The first gap of the optical superlattice 4 cos 8x − 2.5 cos 10x

An atom on the infinite line has H = −d²/dx² + V with V = 4 cos 8x − 2.5 cos 10x, of period π, in recoil units. Bound the gap between bands 1 and 2.

Bounds are rounded outwards (lower ones down, upper ones up). Percentages, and bounds on the gap for this V, come from the printed numbers.

V is even, so by Floquet theory gap n lies between the levels aₙ and bₙ that grow out of cos nx and sin nx. Here they are a₁ and b₁, of antiperiod π. Subdividing the period proves V ≥ v = −6.12, against −6.5 from the amplitudes alone.

a₁ is the lowest level among cos x, cos 3x, cos 5x, …, where
V cos x = 2 cos 7x + 0.75 cos 9x − 1.25 cos 11x
V cos 3x = 2 cos 5x − 1.25 cos 7x + 2 cos 11x − 1.25 cos 13x
V cos 5x = 2 cos 3x − 1.25 cos 5x + 2 cos 13x − 1.25 cos 15x
V cos 7x = 2 cos x − 1.25 cos 3x + 2 cos 15x − 1.25 cos 17x
V cos 9x = 0.75 cos x + 2 cos 17x − 1.25 cos 19x
Twice the mean of f(H − E)g, for f and g up to cos 9x, is the matrix

  [1 − E, 0, 0, 2, 0.75]
  [0, 9 − E, 2, −1.25, 0]
  [0, 2, 23.75 − E, 0, 0]
  [2, −1.25, 0, 49 − E, 0]
  [0.75, 0, 0, 0, 81 − E]

At E = 0.91 its pivots in Gaussian elimination (exact in sign) are 0.0900, 8.09, 22.3, 3.45 and −6.72. As one is negative, min–max gives a₁ < 0.91. On the omitted waves H − E ≥ q² + v − E, where q ≥ 11 is the wave number. So the Schur complement is at least the matrix minus Σ uuᵀ/(q² + v − E), with u each wave's column of couplings. For the lower bound take E = 0.895:

omitted | u | denominator
cos 11x | (−1.25, 2, 0, 0, 0) | 121 − 6.12 − 0.895 = 113.985
cos 13x | (0, −1.25, 2, 0, 0) | 169 − 6.12 − 0.895 = 161.985
cos 15x | (0, 0, −1.25, 2, 0) | 225 − 6.12 − 0.895 = 217.985
cos 17x | (0, 0, 0, −1.25, 2) | 289 − 6.12 − 0.895 = 281.985
cos 19x | (0, 0, 0, 0, −1.25) | 361 − 6.12 − 0.895 = 353.985

The entries that change are
(1, 1): 0.105 − 1.5625/113.985 ≈ 0.091292
(1, 2): 0 + 2.5/113.985 ≈ 0.021933
(2, 2): 8.105 − 4/113.985 − 1.5625/161.985 ≈ 8.060262
(2, 3): 2 + 2.5/161.985 ≈ 2.015434
(3, 3): 22.855 − 4/161.985 − 1.5625/217.985 ≈ 22.823138
(3, 4): 0 + 2.5/217.985 ≈ 0.011469
(4, 4): 48.105 − 4/217.985 − 1.5625/281.985 ≈ 48.081109
(4, 5): 0 + 2.5/281.985 ≈ 0.008866
(5, 5): 80.105 − 4/281.985 − 1.5625/353.985 ≈ 80.086401

The pivots become 0.0913, 8.05, 22.3, 3.89 and 4.17. As none is negative, a₁ ≥ 0.895.

b₁ is the lowest level among sin x, sin 3x, sin 5x, …, where
V sin x = −2 sin 7x + 3.25 sin 9x − 1.25 sin 11x
V sin 3x = −2 sin 5x + 1.25 sin 7x + 2 sin 11x − 1.25 sin 13x
V sin 5x = −2 sin 3x + 1.25 sin 5x + 2 sin 13x − 1.25 sin 15x
V sin 7x = −2 sin x + 1.25 sin 3x + 2 sin 15x − 1.25 sin 17x
V sin 9x = 3.25 sin x + 2 sin 17x − 1.25 sin 19x
Up to sin 9x the matrix is

  [1 − E, 0, 0, −2, 3.25]
  [0, 9 − E, −2, 1.25, 0]
  [0, −2, 26.25 − E, 0, 0]
  [−2, 1.25, 0, 49 − E, 0]
  [3.25, 0, 0, 0, 81 − E]

At E = 0.786 its pivots are 0.214, 8.21, 25.0, 29.3 and −0.600. As one is negative, b₁ < 0.786. For the lower bound take E = 0.77:

omitted | u | denominator
sin 11x | (−1.25, 2, 0, 0, 0) | 121 − 6.12 − 0.77 = 114.11
sin 13x | (0, −1.25, 2, 0, 0) | 169 − 6.12 − 0.77 = 162.11
sin 15x | (0, 0, −1.25, 2, 0) | 225 − 6.12 − 0.77 = 218.11
sin 17x | (0, 0, 0, −1.25, 2) | 289 − 6.12 − 0.77 = 282.11
sin 19x | (0, 0, 0, 0, −1.25) | 361 − 6.12 − 0.77 = 354.11

The entries that change are
(1, 1): 0.23 − 1.5625/114.11 ≈ 0.216307
(1, 2): 0 + 2.5/114.11 ≈ 0.021909
(2, 2): 8.23 − 4/114.11 − 1.5625/162.11 ≈ 8.185308
(2, 3): −2 + 2.5/162.11 ≈ −1.984578
(3, 3): 25.48 − 4/162.11 − 1.5625/218.11 ≈ 25.448162
(3, 4): 0 + 2.5/218.11 ≈ 0.011462
(4, 4): 48.23 − 4/218.11 − 1.5625/282.11 ≈ 48.206122
(4, 5): 0 + 2.5/282.11 ≈ 0.008862
(5, 5): 80.23 − 4/282.11 − 1.5625/354.11 ≈ 80.211409

The pivots become 0.216, 8.18, 25.0, 29.5 and 0.566. As none is negative, b₁ ≥ 0.77.

So 0.109 ≤ a₁ − b₁ ≤ 0.14. With other numbers of waves in each sector:

waves | b₁ | a₁ | uncertainty/gap | time
1 | [0.74, 1.01] | [0.88, 1.01] | 321% | 2 ms
2 | [0.74, 1.01] | [0.88, 1.01] | 321% | 2 ms
3 | [0.74, 1.01] | [0.88, 1.01] | 321% | 2 ms
4 | [0.76, 0.92] | [0.894, 0.917] | 147% | 2 ms
5 | [0.770, 0.786] | [0.895, 0.910] | 25% | 2 ms
6 | [0.77163, 0.77176] | [0.896099, 0.896142] | 0.14% | 2 ms
7 | [0.77163, 0.77175] | [0.896099, 0.896141] | 0.13% | 2 ms
8 | [0.771640, 0.771719] | [0.8961007, 0.8961082] | 0.070% | 2 ms
9 | [0.771641, 0.771657] | [0.8961007, 0.8961043] | 0.016% | 3 ms
10 | [0.77164222, 0.77164264] | [0.89610084, 0.89610126] | 0.00067% | 3 ms

The gap therefore lies in [0.12445820, 0.12445904].

A band's Wannier function is centred on x = 0 if its two edges have the same parity, and on π/2 otherwise (Kohn, Zak). Certified with up to 24 waves, and rounded outwards:

band | bottom | top | centre
1 | a₀ ≥ −0.1581 | b₁ ≤ 0.7717 | π/2
2 | a₁ ≥ 0.8961 | b₂ ≤ 3.7961 | π/2
3 | a₂ ≥ 3.7986 | a₃ ≤ 8.6472 | 0

Changing one amplitude:

amplitude of cos 10x | a₁ − b₁
2.5 | [−0.125, −0.124]
0 | 0, as the period shortens
−1.25 | [0.0622, 0.0623]
−2.5 | [0.124, 0.125]
−5 | [0.248, 0.249]
−7.5 | [0.371, 0.372]